The vorticity at which a superconducting ring nucleates in a uniform field

The linearized Ginzburg–Landau operator H = (−i∇ − A)² − 16r² acts on the continuum ring 2/3 < r < 1, with ψ = 0 at r = 2/3 and ∂ψ/∂r = 0 at r = 1. The field is B = 2, in the hole too, so A_φ = r. Which angular factor e^(imφ) has the lowest level E, and what is E?

Bounds are rounded outwards (lower ones down, upper ones up). Gaps come from the printed numbers.

The enclosed flux is Φ = r² quanta, and sector m has the potential (m − Φ)²/r² − 16r². Since 4/9 ≤ Φ ≤ 1, any m < 0 or m > 1 has a higher potential everywhere than the nearer of those two, and can't be lowest. Put r = 2/3 + (1/3)x and call the radial function f(x). For f > 0 obeying the boundary conditions, a sector's lowest level lies within the range of Hf/f (Barta). When its numerator and denominator are expanded in x^j(1 − x)^(n − j), with n the larger degree, Hf/f is a weighted mean of the ratios of their coefficients. Numerical solutions suggest separating the sectors at 6.2.

m = 1: Hf = [−(108 + 108x + 27x²)f″ − (54 + 27x)f′ − (77 + 184x + 126x² + 40x³ + 5x⁴)f]/(12 + 12x + 3x²), with f′(1) = 0.
  f = x(24 − 6x − 3x² − 2x³ + x⁴), f′ = 24 − 12x − 9x² − 8x³ + 5x⁴,
  Hf/f = (1392 + 1716x − 96x² − 1064x³ + 114x⁴ + 218x⁵ − 31x⁶ − 30x⁷ − 5x⁸)/(288 + 216x − 36x² − 78x³ − 21x⁴ + 6x⁵ + 3x⁶).
The ratios are 1392/288 ≈ 4.83, 12852/2520 ≈ 5.10, 50892/9540 ≈ 5.33, 112348/20370 ≈ 5.52, 150854/26769 ≈ 5.64, 126126/22110 ≈ 5.70, 64239/11175 ≈ 5.75, 18270/3150 ≈ 5.80, 2214/378 ≈ 5.86, all below 6.2.

m = 0: Hf = [−(54 + 27x)f″ − 27f′ − (40 + 60x + 30x² + 5x³)f]/(6 + 3x).
  f = x(52 − 13x − 9x² − x³ + x⁴), f′ = 52 − 26x − 27x² − 4x³ + 5x⁴,
  Hf/f = (2240 + 235x − 1068x² + 35x³ + 355x⁴ + 15x⁵ − 25x⁶ − 5x⁷)/(312 + 78x − 93x² − 33x³ + 3x⁴ + 3x⁵).
The ratios are 2240/312 ≈ 7.18, 15915/2262 ≈ 7.04, 47382/6927 ≈ 6.84, 76620/11592 ≈ 6.61, 72915/11421 ≈ 6.38, 41175/6606 ≈ 6.23, 12960/2070 ≈ 6.26, 1782/270 ≈ 6.60, all above 6.2.

So the ground state has m = 1. Polynomials fitted to flatten Hf/f about the numerical energies, checked exactly, for it and for m = 0, which lies about 0.756 higher:
degree | E ≥ | E ≤ | m = 0 level ≥ | ≤ | E's gap/splitting | seconds
3 | 5.1 | 7.2 | 5.7 | 8.2 | 2.8 | 0.008
4 | 5.0 | 7.4 | 5.9 | 7.9 | 3.2 | 0.01
6 | 5.7066 | 5.7098 | 6.4604 | 6.4675 | 0.0042 | 0.02
8 | 5.708226 | 5.708279 | 6.464085 | 6.464154 | 7.0e-5 | 0.02
11 | 5.70825177 | 5.70825202 | 6.4641197093 | 6.4641197175 | 3.3e-7 | 0.04

The candidate sectors' lowest levels are about 6.464 (m = 0) and 5.708 (m = 1).

The lowest sector as B is scaled:
factor | m | lower | upper
0.3 | 0 | 5.7151 | 5.7152
0.55 | 0 | 5.8900 | 5.8901
0.85 | 1 | 5.7798 | 5.7799
1 | 1 | 5.7082 | 5.7083
1.1 | 1 | 5.6811 | 5.6812
So E is lower at factor 0.85 than at 0.55, although the field is stronger.